Ground-state bootstrap of a Kerr oscillator with four-photon driving

A bosonic mode a has, with no cut-off on the number of quanta,
  H = a†²a² − 4a†a − 0.25(a†⁴ + a⁴) + 0.25(a†²a + a†a²).
Bound its lowest eigenvalue E₀ on both sides.

Bounds, including derived ones, are rounded outwards (lower ones down, upper ones up). Widths and growth factors come from the printed numbers, and keep two significant digits.

Means are taken in a ground state, averaged over complex conjugation, so they are real. The equation of motion is
  [a, H] = −a†³ + 2a†a² + 0.5a†a + 0.25a² − 4a
For y(m, n) = ⟨a†ᵐaⁿ⟩, stationarity is the recursion
  n y(m + 3, n − 1) + 2(m − n) y(m + 1, n + 1) − m y(m − 1, n + 3) + 0.25(m − 2n) y(m + 1, n) + 0.25(2m − n) y(m, n + 1) + 1.5n(n − 1) y(m + 2, n − 2) + (m − n)(m + n − 5) y(m, n) − 1.5m(m − 1) y(m − 2, n + 2) − 0.25n(n − 1) y(m, n − 1) + 0.25m(m − 1) y(m − 1, n) + n(n − 2)(n − 1) y(m + 1, n − 3) − m(m − 2)(m − 1) y(m − 3, n + 1) + 0.25n(n − 3)(n − 2)(n − 1) y(m, n − 4) − 0.25m(m − 3)(m − 2)(m − 1) y(m − 4, n) = 0
Some of its first cases, as ⟨[O, H]⟩ = 0, are
  O = a: −⟨a³⟩ + 2⟨a†a²⟩ + 0.25⟨a²⟩ + 0.5⟨a†a⟩ − 4⟨a⟩ = 0
  O = a²: 2⟨a†a³⟩ + 0.5⟨a³⟩ + ⟨a†a²⟩ − 9⟨a²⟩ + 0.5⟨a⟩ = 0
  O = a†a²: ⟨a⁵⟩ − 2⟨a†a⁴⟩ + 2⟨a†²a³⟩ + 0.75⟨a†²a²⟩ − 3⟨a³⟩ − 2⟨a†a²⟩ + 0.5⟨a†a⟩ = 0
  O = a³: 6⟨a†a⁴⟩ − 3⟨a†²a³⟩ + 0.75⟨a⁴⟩ + 1.5⟨a†a³⟩ − 6⟨a³⟩ − 9⟨a†a²⟩ + 1.5⟨a²⟩ − 6⟨a⟩ = 0
No operator lowers the ground energy, so ⟨O†[H, O]⟩ ≥ 0:
  O = a: ⟨a⁴⟩ − 2⟨a†²a²⟩ − 0.75⟨a†a²⟩ + 4⟨a†a⟩ ≥ 0
  O = a†: −⟨a⁴⟩ + 2⟨a†²a²⟩ + 0.75⟨a†a²⟩ + ⟨a⟩ − 4 ≥ 0
  O = a†a: 4⟨a⁴⟩ − 0.25⟨a†a²⟩ ≥ 0
  O = a²: 2⟨a†a⁵⟩ − 4⟨a†³a³⟩ − 1.5⟨a†²a³⟩ + 3⟨a⁴⟩ + 6⟨a†²a²⟩ − 0.5⟨a†a²⟩ ≥ 0
  O = a†²: −2⟨a†a⁵⟩ + 4⟨a†³a³⟩ + 1.5⟨a†²a³⟩ − 7⟨a⁴⟩ + 18⟨a†²a²⟩ + 7.5⟨a†a²⟩ + 6⟨a⟩ − 12 ≥ 0

For a short certificate, H equals −18 + v†Gv, where the positive pivots of G's Gaussian elimination show that it is a sum of squares:
  v = (a², a†a, a†², a, a†, 1), G = [0.401, 0.151, −0.25, 0.28, 0.158, −0.543; 0.151, 0.433, −0.151, 0.0177, 0.0453, −2.7; −0.25, −0.151, 0.166, −0.158, −0.093, 0.723; 0.28, 0.0177, −0.158, 0.2252, 0.122, 0.235; 0.158, 0.0453, −0.093, 0.122, 0.0778, −0.0943; −0.543, −2.7, 0.723, 0.235, −0.0943, 17.5902], pivots ≈ 0.40, 0.38, 0.0015, 0.0022, 0.0071, 0.14
So E₀ ≥ −18.

By themselves, squares O†O with O above degree 2 add nothing, since their leading terms can't cancel. They count in the rows that impose both ⟨O†O⟩ ≥ 0 and ⟨O†[H, O]⟩ ≥ 0. The table has the least and greatest ⟨H⟩ that the constraints allow, for all O up to a degree, from exactly checked semidefinite duals. The width between them is relative to 1.10, the best upper bound's gain over the best coherent state, whose energy is about −13.364.

constraints | free moments | lower | upper | width | seconds
squares only | 8 | −17.698 | none | — | 0.01
both, degree 2 | 9 | −17.698 | −1.915 | 14 | 0.02
both, degree 3 | 12 | −14.827 | −3.392 | 10 | 0.04
both, degree 4 | 15 | −14.4645 | −4.244 | 9.3 | 0.07
both, degree 5 | 18 | −14.4618724 | −10.928 | 3.2 | 0.2
both, degree 6 | 21 | −14.46187082 | −14.4557 | 0.0056 | 0.6
both, degree 7 | 24 | −14.46187081 | −14.46187080 | 9.1×10⁻⁹ | 0.9

A trial state with 70 oscillator states gives E₀ ≤ −14.46187080. With constraints left out at degree 6, and a looser tolerance that alone can cost up to 2×10⁻⁸, each bound's distance from the opposite end of the best interval, [−14.46187081, −14.46187080], grows by the factor in brackets:

restriction | lower | upper
O above degree 2 only annihilates | −16.085 (×8.1×10⁷) | −2.303 (×2000)
O above degree 2 has at most one creation operator | −14.709 (×1.2×10⁷) | −3.764 (×1700)
⟨O†[H, O]⟩ ≥ 0 only to degree 5, stationarity kept | −14.46187082 (×1.0) | −14.423 (×6.3)
⟨O†O⟩ only to degree 5 | −14.46187089 (×4.5) | −14.005 (×74)

With ⟨H⟩ at most the trial state's energy, the constraints bound other means, beside uncertified values.

mean of | certified at degree 6 | an optimum with squares only
a†a | [5.90931, 5.90932] | 6.43
a†²a² | [37.74828, 37.74829] | 35.96
a† + a | [−4.82532, −4.82531] | −2.84
a†² + a² | [11.95398, 11.95399] | 2.53

The best coherent state, rounded to a = −2.4, gives E₀ ≤ −13.363. The ratio ⟨a†²a²⟩/⟨a†a⟩² is in [1.0809, 1.0810], so the quanta are bunched. The variance of i(a† − a) is in [0.8646, 0.8647], below the vacuum's 1.